An exciton in one subband of a thick well in a magnetic field

The attraction v is the mean of 1/√(r² + z²) over a Gaussian separation z with standard deviation w = 0.5. In excitonic units the relative motion in the continuum plane has H = −½∇² + V, with V = −v + 0.0078125r² for equal masses and zero pseudomomentum in a field B = 0.25. Enclose E, the third level with angular momentum m = 0.

Bounds are rounded outwards (lower ones down, upper ones up), and coefficients so as to lower each tangent and raise the parabola. Gaps and percentages come from the printed numbers.

Near 0, v ≈ 1.596 ln(1.060/r), and far out v ≈ 1/r − 0.125/r³. Since V ≥ −1/r, the Coulomb level with two nodes, n = 5/2, gives E ≥ −1²/(2·2.5²) = −2/25. V is convex in 1/r, so it lies above its tangent at r = 3.7, 0.3162 − 1.766/r. Hence E ≥ 0.3162 − 1.766²/(2·2.5²) ≥ 0.0666. V is concave in r², so it lies below the parabola −0.2485 + 0.01011r² that touches at r = 6. Its frequency is ω = √0.02022, so E ≤ −0.2485 + 5ω ≤ 0.4625.

Some values, each from the unrounded v:
r | r·v | V | tangent | parabola
0.2 | 0.554 | −2.77 | −8.51 | −0.248
0.5 | 0.790 | −1.58 | −3.22 | −0.246
1 | 0.913 | −0.905 | −1.45 | −0.238
3 | 0.987 | −0.259 | −0.272 | −0.158
4 | 0.992 | −0.123 | −0.125 | −0.0867
5 | 0.995 | −0.00371 | −0.0370 | 0.00425
8 | 0.998 | 0.375 | 0.0955 | 0.399
10 | 0.999 | 0.681 | 0.140 | 0.763
30 | 1.00 | 7.00 | 0.257 | 8.85

Temple's E ≥ ⟨H⟩ − variance/(ρ − ⟨H⟩) needs a floor ρ under all but three levels of m = 0. The tangent at r = 4.7, with n = 7/2, gives 0.5154 − 2.606²/(2·3.5²) ≥ 0.2382, which is below E. Counting nodes in a staircase below V gives ρ = 0.582.

Lehmann's and Ritz's bounds from (1 + αr)exp(−αr), with a geometric sequence of α chosen afresh in each row. The moments (uncertified) are Ritz's, and the variance is that of the mixture with the highest Temple bound. Gaps are relative to the last ⟨v⟩.
functions | first α | ratio | ⟨r⟩ | ⟨v⟩ | variance | lower | upper | gap/⟨v⟩ | seconds, given the α
3 | 0.63 | 1.3 | 5.72 | 0.320 | 0.033 | 0.21 | 0.36 | 0.49 | 0.07
4 | 0.5 | 1.2 | 5.52 | 0.312 | 0.019 | 0.259 | 0.329 | 0.23 | 0.05
5 | 0.9 | 1.2 | 5.23 | 0.310 | 0.0050 | 0.293 | 0.312 | 0.061 | 0.06
7 | 1 | 1.2 | 5.18 | 0.309 | 0.0016 | 0.3022 | 0.3080 | 0.019 | 0.08
10 | 0.5 | 1.2 | 5.13 | 0.309 | 5.8e-4 | 0.3044 | 0.3061 | 0.0055 | 0.1
14 | 0.9 | 1.2 | 5.13 | 0.309 | 8.7e-5 | 0.30581 | 0.30607 | 8.4e-4 | 0.1
19 | 0.7 | 1.2 | 5.13 | 0.309 | 3.4e-5 | 0.305986 | 0.306049 | 2.0e-4 | 0.2

So 0.305986 ≤ E ≤ 0.306049. Half of the variance comes from r < 5.8 with three functions, and from r < 8.2 with 19. Relative to ⟨v⟩, the earlier lower bounds fall short of the best upper one by 125% (Coulomb) and 77% (tangent).

Varying B:
B | tangent | parabola | lower | upper
0.0875 | −0.0503 | 0.1199 | 0.02031 | 0.02060
0.175 | 0.0079 | 0.3003 | 0.16566 | 0.16601
0.25 | 0.0666 | 0.4625 | 0.30598 | 0.30605
0.35 | 0.153 | 0.6839 | 0.50425 | 0.50468
0.7 | 0.481 | 1.483 | 1.25075 | 1.25119